Certifying the spin gap of p-quinone methide in the Hubbard model

The molecule is C₇H₆O, with the SMILES C=C1C=CC(=O)C=C1. Its eight heavy atoms, numbered in that order, have one π orbital each, and the eight bonds are 1–2–3–4–5–6, 7–8, 2–8 and 5–7. The Hamiltonian is H = −t Σ hᵢⱼ + Σ εᵢnᵢ + U Σ nᵢ↑nᵢ↓, where hᵢⱼ = Σσ (c†ᵢσ cⱼσ + h.c.) hops along a bond. Here t = 1 and U = 2, so energies are in units of t. The site energy εᵢ is −1 on oxygen 6, and 0 elsewhere.

For eight π electrons in this finite lattice model, E(S) is the lowest energy with total spin S. Which spin lies lowest, and by how much?

Bounds are rounded outwards (lower ones down, upper ones up). Gaps and percentages come from the rounded numbers.

The Hückel levels are −2.251, −1.686, −1, −0.724, 0.121, 1, 1.396 and 2.145, so eight free electrons close a shell below a gap of 0.845. Atom by atom, the frontier orbitals are (0.42, 0.30, −0.10, −0.38, −0.17, 0.63, −0.38, −0.10) at −0.724 and (0.71, −0.09, −0.35, 0.13, 0.34, −0.30, 0.13, −0.35) at 0.121. The table has the first four of the five possible spins.

S | multiplets | free electrons | E(S) ≤ (numerical eigenvector)
0 | 1,764 | −11.32 | −7.753
1 | 2,352 | −10.48 | −7.363
2 | 720 | −8.48 | −6.035
3 | 63 | −5.40 | −3.869

The trial states suggest Δ = E(1) − E(0) ≈ 0.390, but a positive lower bound on Δ needs a lower bound on E(1) above −7.753. We minimize ⟨H⟩ over moments for which ⟨A†B⟩ is a positive semidefinite matrix, and verify the dual solution in interval arithmetic. The sector enters as ⟨A†Z⟩ = 0 for Z = Σnᵢ − 8 and the total Sᶻ − S and S⁺, which annihilate a multiplet's top state. Moments are averaged over the symmetry (3↔8, 4↔7). Rung 0 draws A and B from 1, cᵢσ, nᵢ, nᵢ↑nᵢ↓, cᵢ↑cᵢ↓ and the spins Sᵢ, and each later rung adds a family, all together with adjoints, spin-rotated images and i ↔ j.

rung | added | moments | seconds | E(0) ≥ | E(1) ≥ | Δ ≥ | Δ ≤
0 | – | 136 and 246 | 0.2 | −10.925 | −10.303 | −2.550 | 3.562
1 | nᵢ↓cᵢ↑ on the 8 atoms | 188 and 350 | 0.2 | −8.078 | −7.652 | 0.101 | 0.715
2 | Sᶻᵢcⱼ↑ + S⁻ᵢcⱼ↓ on the 8 bonds | 349 and 686 | 0.7 | −7.902 | −7.502 | 0.251 | 0.539
3 | Sᶻᵢcₖ↑ + S⁻ᵢcₖ↓ on the 10 pairs i, k two bonds apart | 655 and 1380 | 4.4 | −7.827 | −7.463 | 0.290 | 0.464
4 | c†ⱼ↓cᵢ↑cᵢ↓ on the 8 bonds | 974 and 2054 | 11 | −7.821 | −7.449 | 0.304 | 0.458
5 | nᵢcⱼ↑ on the 8 bonds | 1381 and 2872 | 26 | −7.792 | −7.410 | 0.343 | 0.429
6 | c†c and cc on all 28 pairs (the D, Q and G conditions) | 1759 and 3948 | 61 | −7.784 | −7.393 | 0.360 | 0.421

Rung 1 is the first to prove Δ > 0, and the last bracket is 16% as wide as the expected gap. For the other spins, rung 1 without the condition on S⁺ gives E(S) ≥ −6.290 for all S ≥ 2. So the ground state is a singlet, and these bounds put every other spin at least 0.360 higher. Here the sectors are small enough for verified Cholesky factorizations of H − E. With the numerical eigenvectors they give −7.7539 ≤ E(0) ≤ −7.7538 and −7.3633 ≤ E(1) ≤ −7.3632, so 0.3905 ≤ Δ ≤ 0.3907. The differences of each rung's two lower bounds, 0.426, 0.400, 0.364, 0.372, 0.382 and 0.391 from rung 1 on, are only estimates. At rung 4, a rotation-invariant mixture with only ⟨S²⟩ ≥ 2 has 974 moments and gives E(1) ≥ −7.815, a loss of 0.366. Keeping Sᶻ = 1 but dropping the condition on S⁺ gives −7.449, with no loss at these digits.

Some uncertified moments at rung 6, beside the symmetry-averaged trial states', are:

moment | S = 0, optimum | S = 0, trial | S = 1, optimum | S = 1, trial
⟨Sᶻ₁⟩ | 0.000 | 0.000 | 0.386 | 0.391
⟨Sᶻ₂⟩ | 0.000 | 0.000 | 0.007 | 0.006
⟨Sᶻ₃⟩ | 0.000 | 0.000 | 0.057 | 0.054
⟨Sᶻ₄⟩ | 0.000 | 0.000 | 0.071 | 0.070
⟨Sᶻ₅⟩ | 0.000 | 0.000 | 0.007 | 0.005
⟨Sᶻ₆⟩ | 0.000 | 0.000 | 0.345 | 0.350
⟨h₁₂⟩ | 1.357 | 1.379 | 0.884 | 0.876
⟨h₂₃⟩ | 0.888 | 0.876 | 1.106 | 1.114
⟨h₃₄⟩ | 1.490 | 1.506 | 1.256 | 1.270
⟨h₄₅⟩ | 0.897 | 0.887 | 1.068 | 1.072
⟨h₅₆⟩ | 1.347 | 1.367 | 0.992 | 0.990
electrons per orbital at −1.000 | 1.915 | 1.921 | 1.906 | 1.919
electrons per orbital at −0.724 | 1.685 | 1.701 | 1.059 | 1.052
electrons per orbital at 0.121 | 0.337 | 0.317 | 0.988 | 0.994
electrons per orbital at 1.000 | 0.078 | 0.076 | 0.091 | 0.079

For other values of U the first rungs give these lower bounds on Δ.

U | E(0) ≤ | E(1) ≤ | difference | rung 1 | rung 2 | rung 3 | rung 4
1 | −9.342 | −8.781 | 0.561 | 0.459 | 0.508 | 0.525 | 0.533
4 | −5.595 | −5.331 | 0.264 | −0.333 | −0.008 | 0.072 | 0.085
8 | −3.608 | −3.440 | 0.168 | −0.474 | −0.117 | 0.001 | 0.007
16 | −2.356 | −2.266 | 0.090 | −0.320 | −0.085 | 0.008 | 0.010